Ising model on the breathing kagome lattice, with J₁, J₂, J₄, J₄′ and h

The infinite breathing kagome lattice has sites (0,0), (2,0), (0,2), repeated with periods (5,0) and (0,5), with metric R² = x² + xy + y². Each site has a spin σ = ±1, and H = Σ J σᵢσⱼ − Σ h σᵢ, counting each pair once, with couplings labelled by symmetry class.

class | R² | example | pairs per site
1 | 4 | (0,0) to (2,0) | 1
2 | 9 | (−3,0) to (0,0) | 1
4 | 25 | (0,0) to (5,0) | 2
4′ | 25 | (0,2) to (5,2) | 1

Bound the ground-state energy per site, E₀, for (J₁, J₂, J₄, J₄′, h) = (3, 1, 1, 3, 1), (3, 1, 1, 1, 1), (−3, 1, 1, 1, 4), (6, −2, 1, 1, 4), (3, −1, 1, −1, 5) and (8, 2, 1, −1, 1).

With spatial averages M = ⟨σ⟩ and C = ⟨σᵢσⱼ⟩, the energy per site is E = J₁C₁ + J₂C₂ + 2J₄C₄ + J₄′C₄′ − hM. An inequality that holds in every state of a small cluster can be averaged over all the cluster's symmetry images. That makes it a linear constraint on these moments in any configuration, periodic or not. Below, a, b, c, … are the values on a cluster's sites, in order, and brackets give the classes of their pairs. Each step adds a constraint that the last optimum violates, and minimizes E again. The steps were picked from a wider search, with the final certificate known.

For (3, 1, 1, 3, 1), E = −M + 3C₁ + C₂ + 2C₄ + 3C₄′. Term by term, E ≥ −10 at the moments (M, C₁, C₂, C₄, C₄′) = (1, −1, −1, −1, −1).
On the pair a (0,2), b (5,2) [in class 4′], L₁ = ⟨(1−a)(1−b)⟩ = 1 − 2M + C₄′ ≥ 0. It was −2 at the last optimum; now linear programming gives E ≥ −9 at (0, −1, −1, −1, −1).
On the equilateral triangle a (0,0), b (5,0), c (0,5) [ab, ac in class 4; bc in 4′], ⟨(a+b+c)²⟩ = 3 + 4C₄ + 2C₄′ ≥ 1, as the sum is odd, so L₂ = 1 + 2C₄ + C₄′ ≥ 0. It was −2; now E ≥ −7 at (0, −1, −1, 0, −1).
On (0,0), (2,0), (0,2) [all pairs in class 1], (a+b+c)² ≥ 1 gives L₃ = 1 + 3C₁ ≥ 0. It was −2; now E ≥ −5 at (0, −1/3, −1, 0, −1).
On (0,−3), (−3,0), (0,0) [all pairs in class 2], (a+b+c)² ≥ 1 gives L₄ = 1 + 3C₂ ≥ 0. It was −2; now E ≥ −13/3 at (0, −1/3, −1/3, 0, −1).
The certificate is E + 13/3 = (1/2)L₁ + L₂ + L₃ + (1/3)L₄ + (3/2)(1 + C₄′), in which no term is negative. From above, a search of periodic cells suggests σ = −1 only at (5,−3), (−3,0), (0,0), (0,2), (0,5), (2,5), with periods (10,0), (0,10) (12-site cell). Per cell 8 of 12, 8 of 12, 12 of 24 and 12 of 12 pairs are antiparallel, which matches the optimum, so E₀ = −13/3.
Relative to the ordering energy (a uniformly random configuration’s energy minus this one’s), 13/3, the gap went 131%, 108%, 62%, 15%, 0, and dropping one constraint reopens it to 23% (L₁), 46% (L₂), 46% (L₃) or 15% (L₄). For general couplings the multipliers are h/2 on L₁, J₄ on L₂, J₁/3 on L₃, J₂/3 on L₄ and (2J₄′ − 2J₄ − h)/2 on (1 + C₄′). Varying h alone, the proof holds for 0 ≤ h ≤ 4. Above 4 the structure is beaten by σ = −1 only where x − y ≡ 0, 7, 8 mod 15 (9-site cell), with moments (1/3, −1/3, −1/3, −1/3, −1/3).

For (3, 1, 1, 1, 1), E = −M + 3C₁ + C₂ + 2C₄ + C₄′. With L₁ to L₄, E ≥ −10/3 at (1, −1/3, −1/3, −1, 1).
On (−3,0), (0,0), (2,0) [bc in 1; ab in 2; ac in 4], (a+b+c)² ≥ 1 gives L₅ = 1 + C₁ + C₂ + C₄ ≥ 0. It was −2/3; now E ≥ −8/3 at (1, −1/3, 1/3, −1, 1).
The certificate is E + 8/3 = (1/2)L₁ + (1/2)L₂ + (2/3)L₃ + L₅. Take σ = −1 only where x − y ≡ 0, 7, 8 mod 15 (9-site cell). Per cell 6 of 9, 6 of 9, 12 of 18 and 6 of 9 pairs are antiparallel, and the moments are (1/3, −1/3, −1/3, −1/3, −1/3), so E₀ = −8/3.
Relative to the ordering energy, 8/3, the gap went 25%, 0, and dropping one constraint reopens it to 25% (L₁), 38% (L₂), 50% (L₃) or 25% (L₅). The simpler choice of σ = −1 only where 2x + y ≡ 0, 9 mod 10 (6-site cell) has moments (1/3, −1/3, −1/3, 1/3, −1/3), so the certificate's nonzero terms are L₂ = 4/3 and L₅ = 2/3, and it lies (1/2)·(4/3) + 2/3 = 4/3 above the lower bound.

For (−3, 1, 1, 1, 4), E = −4M − 3C₁ + C₂ + 2C₄ + C₄′. With L₁ to L₅, E ≥ −25/3 at (1, 1, −1/3, −1, 1).
On (0,0), (5,0) [in class 4], L₆ = ⟨(1−a)(1−b)⟩ = 1 − 2M + C₄ ≥ 0. It was −2; now E ≥ −17/3 at (1/3, 1, −1/3, −1/3, −1/3).
The certificate is E + 17/3 = (2/3)L₁ + (1/3)L₂ + (1/3)L₄ + (4/3)L₆ + 3(1 − C₁). Take σ = −1 only where x − y ≡ 0, 2, 13 mod 15 (9-site cell). Per cell 0 of 9, 6 of 9, 12 of 18 and 6 of 9 pairs are antiparallel, which matches the optimum, so E₀ = −17/3.
Relative to the ordering energy, 17/3, the gap went 47%, 0, and dropping one constraint reopens it to 12% (L₁), 12% (L₂), 12% (L₄) or 47% (L₆). For general couplings the multipliers are (4J₄′ + h − 4J₄)/6 on L₁, (4J₄ + 2J₄′ − h)/6 on L₂, J₂/3 on L₄, (2J₄ − 2J₄′ + h)/3 on L₆ and −J₁ on (1 − C₁). Varying h alone, the proof holds for 0 ≤ h ≤ 6.

For (6, −2, 1, 1, 4), E = −4M + 6C₁ − 2C₂ + 2C₄ + C₄′. With L₁ to L₆, E ≥ −19/3 at (1/3, −1/3, 1, −1/3, −1/3).
The certificate is E + 19/3 = (2/3)L₁ + (1/3)L₂ + 2L₃ + (4/3)L₆ + 2(1 − C₂). Take σ = −1 only where x − y ≡ 0 mod 3 (9-site cell). Per cell 6 of 9, 0 of 9, 12 of 18 and 6 of 9 pairs are antiparallel, which matches the optimum, so E₀ = −19/3.
Relative to the ordering energy, 19/3, dropping one constraint reopens the gap to 11% (L₁), 11% (L₂), 63% (L₃) or 42% (L₆). As C₄′ = −1/3 + (2/3)L₁ + (1/3)L₂ − (2/3)L₆, any configuration within ε of E₀ has −1/3 − (1/2)ε ≤ C₄′ ≤ −1/3 + ε.

For (3, −1, 1, −1, 5), E = −5M + 3C₁ − C₂ + 2C₄ − C₄′. With L₁ to L₆, E ≥ −6 at (1, −1/3, 1, 1, 1).
On (0,0), (2,0) [in class 1], L₇ = ⟨(1−a)(1−b)⟩ = 1 − 2M + C₁ ≥ 0. It was −4/3; now E ≥ −16/3 at (1/3, −1/3, 1, −1/3, 1).
On the parallelogram a (0,0), b (0,−3), c (5,−3), d (5,0) [ab, cd in 2; da in 4; bc in 4′], one of a = b, b = c, c = d, d ≠ a must fail. Their failure rates obey 2(1 − C₂)/2 + (1 − C₄′)/2 + (1 + C₄)/2 ≥ 1, or L₈ = 2 − 2C₂ + C₄ − C₄′ ≥ 0. It was −4/3; now E ≥ −14/3 at (1/3, −1/3, 1/3, −1/3, 1).
On a (5,2), b (2,5), c (2,0), d (0,2) [cd in 1; ab in 2; bc, da in 4′], one of a = b, b = c, c ≠ d, d = a must fail. Their failure rates obey (1 − C₂)/2 + 2(1 − C₄′)/2 + (1 + C₁)/2 ≥ 1, or L₉ = 2 + C₁ − C₂ − 2C₄′ ≥ 0. It was −2/3; now E ≥ −40/9 at (1/3, −1/3, 5/9, −1/3, 5/9).
On a (0,−5), b (−5,0), c (−3,0), d (0,0), e (2,0), f (−5,2), g (0,2), add these lines, whose means follow the arrows:
  −f − 2g − 3(b + c + e) − 4d → −16M
  2(bc + bf + cf + de + dg + eg) → 12C₁
  2cd → 2C₂
  2bd + ce → 3C₄
  −ab − 2fg → −3C₄′
  ae − ef → 0, in a further class 5, with R² = 39
Over 2⁷ states the least sum is −10, so L₁₀ = 10 − 16M + 12C₁ + 2C₂ + 3C₄ − 3C₄′ ≥ 0. It was −8/9; now E ≥ −13/3 at (1/3, −1/3, 2/3, −1/3, 1/3).
The certificate is E + 13/3 = (1/3)L₃ + L₆ + (1/2)L₇ + (5/8)L₈ + (1/8)L₁₀. Take σ = −1 only at (0,−3), (−3,0), (0,0), (5,5), with periods (10,0), (0,10) (12-site cell). Per cell 8 of 12, 2 of 12, 16 of 24 and 4 of 12 pairs are antiparallel, which matches the optimum, so E₀ = −13/3.
Relative to the ordering energy, 13/3, the gap went 38%, 23%, 7.7%, 2.6%, 0, and dropping one constraint reopens it to 3.8% (L₃), 15% (L₆), 3.8% (L₇), 7.7% (L₈) or 2.6% (L₁₀). The simpler choice of σ = −1 only where x − y ≡ 0 mod 3 (9-site cell) has moments (1/3, −1/3, 1, −1/3, −1/3), so the certificate's nonzero term is L₁₀ = 8/3, and it lies (1/8)·(8/3) = 1/3 above the lower bound.

For (8, 2, 1, −1, 1), E = −M + 8C₁ + 2C₂ + 2C₄ − C₄′. With L₁ to L₁₀, E ≥ −61/12 at (1/12, −1/3, −1/3, −1/3, 1).
On a (0,−5), b (2,−5), c (5,−5), d (0,−3), e (5,−3), f (−5,0), g (−3,0), k (0,0), l (2,0), m (−5,2), o (0,2), add:
  4(ad + ko) + 3(bd + kl) + 2(ab + lo) + fg + gm → 20C₁
  4dk + 3(dg + gk) + bc + el → 12C₂
  2(ak + do) + bg + dm + fk + gl → 8C₄
  −(af + ck + de + mo) − 2bl → −6C₄′
  ag + go − (be + cl) → 0, in a further class 3, with R² = 19
  am + fo − (ae + co) → 0, in class 5
Over 2¹¹ states the least sum is −14, so L₁₁ = 7 + 10C₁ + 6C₂ + 4C₄ − 3C₄′ ≥ 0. It was −8/3; now E ≥ −86/19 at (5/57, −1/3, 5/19, −47/57, 37/57).
On a (0,0), b (2,0), c (5,0), d (7,0), e (0,2), f (5,2), g (0,5), k (2,5), l (0,7), add:
  ab + ae + be + cd + cf + df + gk + gl + kl → 9C₁
  bc + eg + fk → 3C₂
  ac + ag + bd + dk + el + fl → 6C₄
Over 2⁹ states the least sum is −6, so L₁₂ = 2 + 3C₁ + C₂ + 2C₄ ≥ 0. It was −22/57; now E ≥ −53/12 at (19/132, −1/3, 5/33, −19/33, 25/33).
On the sites of L₁₁, add:
  −2(a + b + f + l + m + o) − 4(d + g + k) → −24M
  5(ad + bd + kl + ko) + 3(ab + lo) + 2(fg + gm) → 30C₁
  4(dg + dk + gk) + 3(bc + el) → 18C₂
  2(ak + bg + dm + do + fk + gl) → 12C₄
  −3(ck + de) − 6bl → −12C₄′
  2(ag + df + go + km) − (bk + dl) − 3(be + cl) → 0, in class 3
  2(am + bf + fo + lm) − (al + bo) − 3(ae + co) → 0, in class 5
Over 2¹¹ states the least sum is −24, so L₁₃ = 4 − 4M + 5C₁ + 3C₂ + 2C₄ − 2C₄′ ≥ 0. It was −5/11; now E ≥ −142/33 at (1/33, −1/3, 5/33, −19/33, 25/33).
On the sites of L₁₁, add:
  5(ab + ad + bd + kl + ko + lo) + 2(fg + fm + gm) → 36C₁
  3(bc + el) + 2(dg + dk + gk) → 12C₂
  2(ak + bg + dm + do + fk + gl) → 12C₄
  −3(ck + de) − 6bl → −12C₄′
  2(ag + df + go + km) − (bk + dl) − 3(be + cl) → 0, in class 3
  2(am + bf + fo + lm) − (al + bo) − 3(ae + co) → 0, in class 5
Over 2¹¹ states the least sum is −24, so L₁₄ = 2 + 3C₁ + C₂ + C₄ − C₄′ ≥ 0. It was −2/11; now E ≥ −64/15 at (1/15, −1/3, −1/15, −7/15, 7/15).
The certificate is E + 64/15 = (19/15)L₃ + (1/10)L₁₁ + (9/20)L₁₂ + (1/4)L₁₃ + (1/5)L₁₄. Take σ = −1 only at (0,−10), (7,−10), (−5,−5), (−3,−5), (5,−5), (7,−5), (10,−5), (0,−3), (−8,0), (0,0), (7,0), (15,0), (17,0), (−10,2), (−5,2), (0,2), (5,2), (10,2), (−8,5), (−5,5), (0,5), (7,5), (12,5), (−3,10), (5,10), (−5,12), (0,12), (5,12), (0,15), with periods (25,−10), (−10,25) (63-site cell). Per cell 42 of 63, 36 of 63, 90 of 126 and 20 of 63 pairs are antiparallel, and the moments are (5/63, −1/3, −1/7, −3/7, 23/63), so −64/15 ≤ E₀ ≤ −268/63. The gap, (1/5)·(4/63) = 4/315, comes from L₁₄ = 4/63. The search did not close it.
Relative to the ordering energy, 268/63, the gap went 19%, 6.4%, 3.8%, 1.2%, 0.30%, and dropping one constraint widens it to 55% (L₃), 1.9% (L₁₁), 3.8% (L₁₂), 3.2% (L₁₃) or 1.2% (L₁₄). The simpler choice of σ = −1 only at (0,−15), (2,−15), (2,−10), (5,−10), (0,−5), (2,−5), (7,−5), (−5,−3), (5,−3), (10,−3), (−8,0), (0,0), (7,0), (10,0), (−10,2), (−5,2), (0,2), (−8,5), (−5,5), (2,5), (5,5), (7,5), (0,10), (−5,12), (0,12), (0,15), with periods (15,10), (−10,25) (57-site cell) has moments (5/57, −1/3, 1/57, −29/57, 29/57), so the certificate's nonzero term is L₁₁ = 4/19, and it lies (1/10)·(4/19) = 2/95 above the lower bound.

The searches whose results were kept took 3 s.